13 repelling beads joined by 16 springs into two beads bridged by strands of 2, 2, 4, 4 and 4 springs

Classical beads a to m move in three dimensions. Each of the springs ab, ag, bc, be, bj, bm, cd, de, df, dh, dk, fg, hi, ij, kl, lm has the energy r²/2, and each of the 78 pairs of beads adds 1/r², r being their distance. Springs can cross. Enclose the lowest energy E₀.

Bounds are rounded outwards (lower ones down, upper ones up), the best c down, and energies in other dimensions up. Unless stated otherwise, gaps come from the printed bounds.

For any w > 0, 1/r² ≥ m(w) − wr²/2 with m = √(2w), and equality at w = 2/r⁴. Giving each pair a weight w leaves Σ m(w) plus a quadratic form in the positions, with the matrix Ω = L − L(w), where L is the springs' graph Laplacian and L(w) that of the weights. So Ω ⪰ 0 proves E₀ ≥ Σ m(w).

Equal weights. The degrees are 2, 5, 2, 5, 2, 2, 2, 2, 2, 2, 2, 2, 2, and det(λ − L) = λ(λ − 2)³(λ² − 4λ + 2)²(λ² − 7λ + 7)(λ³ − 11λ² + 33λ − 26). Its lowest nonzero root, 0.5858, must cover the eigenvalue 13w of L(w), so w = 0.04506 (rounded down) and E₀ ≥ 23.41.

Paths. There are 16, 29, 24, 9 pairs at graph distances D = 1, 2, 3, 4. Try w = c/D⁴. By Cauchy–Schwarz a pair's r² is at most D times the sum of r² along a shortest path, so it loads each spring there by c/D³, shared equally among such paths. The loads, divided by c, are
ab bj bm df dh dk: 1 + 5/8 + 6/27 + 3/64 = 1.8941
bc be cd de: 1 + 4/8 + (7/2)/27 + (3/2)/64 = 1.6531
ag fg hi ij kl lm: 1 + 2/8 + (11/3)/27 + 2/64 = 1.4171
Loads up to 1 keep Ω ⪰ 0, so c ≈ 0.5280. The unrounded c gives m ≈ 1.02758, 0.25689, 0.11418, 0.06422 and E₀ ≥ 27.20. Testing Ω directly allows c = 0.6559, for 30.32.

Free weights. E is convex in the Gram matrix of the beads, so its minimum in 12 dimensions is easy to find, and its unrounded distances give the best w, here rounded down.
pairs | D | r | w | m | r in 3D
ab bj bm df dh dk | 1 | 1.539 | 0.356 | 0.8438 | 1.57–1.58
ag fg hi ij kl lm | 1 | 1.359 | 0.586 | 1.0826 | 1.38–1.40
bc be cd de | 1 | 1.418 | 0.494 | 0.9940 | 1.37
ac ae cf ch cj ck cm ef eh ej ek em | 2 | 2.247 | 0.0783 | 0.3957 | 1.83–2.69
af hj km | 2 | 2.215 | 0.0831 | 0.4077 | 2.29–2.34
aj am fh fk hk jm | 2 | 2.582 | 0.045 | 0.3000 | 2.26–2.88
bd | 2 | 1.932 | 0.143 | 0.5348 | 2.04
bg bi bl dg di dl | 2 | 2.514 | 0.05 | 0.3162 | 2.55–2.56
ce | 2 | 1.756 | 0.21 | 0.6481 | 1.71
ad bf bh bk dj dm | 3 | 2.578 | 0.0452 | 0.3007 | 2.67–2.70
ai al fi fl gh gj gk gm hl ik im jl | 3 | 3.455 | 0.014 | 0.1673 | 3.09–3.80
cg ci cl eg ei el | 3 | 2.658 | 0.04 | 0.2828 | 2.12–3.20
ah ak fj fm hm jk | 4 | 3.401 | 0.0149 | 0.1726 | 3.22–3.70
gi gl il | 4 | 3.908 | 0.00857 | 0.1309 | 3.38–4.31
Ω has the diagonal 0.625, 2.515, 0.212, 2.515, 0.212, 0.625, 0.575, 0.625, 0.575, 0.625, 0.625, 0.575, 0.625, and exact elimination finds only the positive pivots 0.625, 1.85, 0.105, 0.400, 0.004, 0.383, 0.002, 0.293, 0.129, 0.004, 0.006, 0.006. So E₀ ≥ 33.32. Weights of 14 digits (0.02 s) give 33.34, and with the best of 150 descents in 3D,
33.34 ≤ E₀ ≤ 33.96.

Relative to the upper bound, the gap is 31% with equal weights, 20% with paths, 11% with the best c and 1.8% with free weights. The relaxed optimum spans 5 dimensions (numerically), with Σx² = 14.3, 14.3, 9.22, 1.72, 1.54 along its principal axes. The trial has Σx² = 20.4, 12.3, 10.1. Of the gap, from unrounded values, 0.3% is the quadratic form Ω, and the tangents lose 99.7%, led by the rows of ac (52.4%), cg (23.2%) and aj (8.2%). The best energies found in 1D (74.89) and in 2D (37.43) obey the same bound.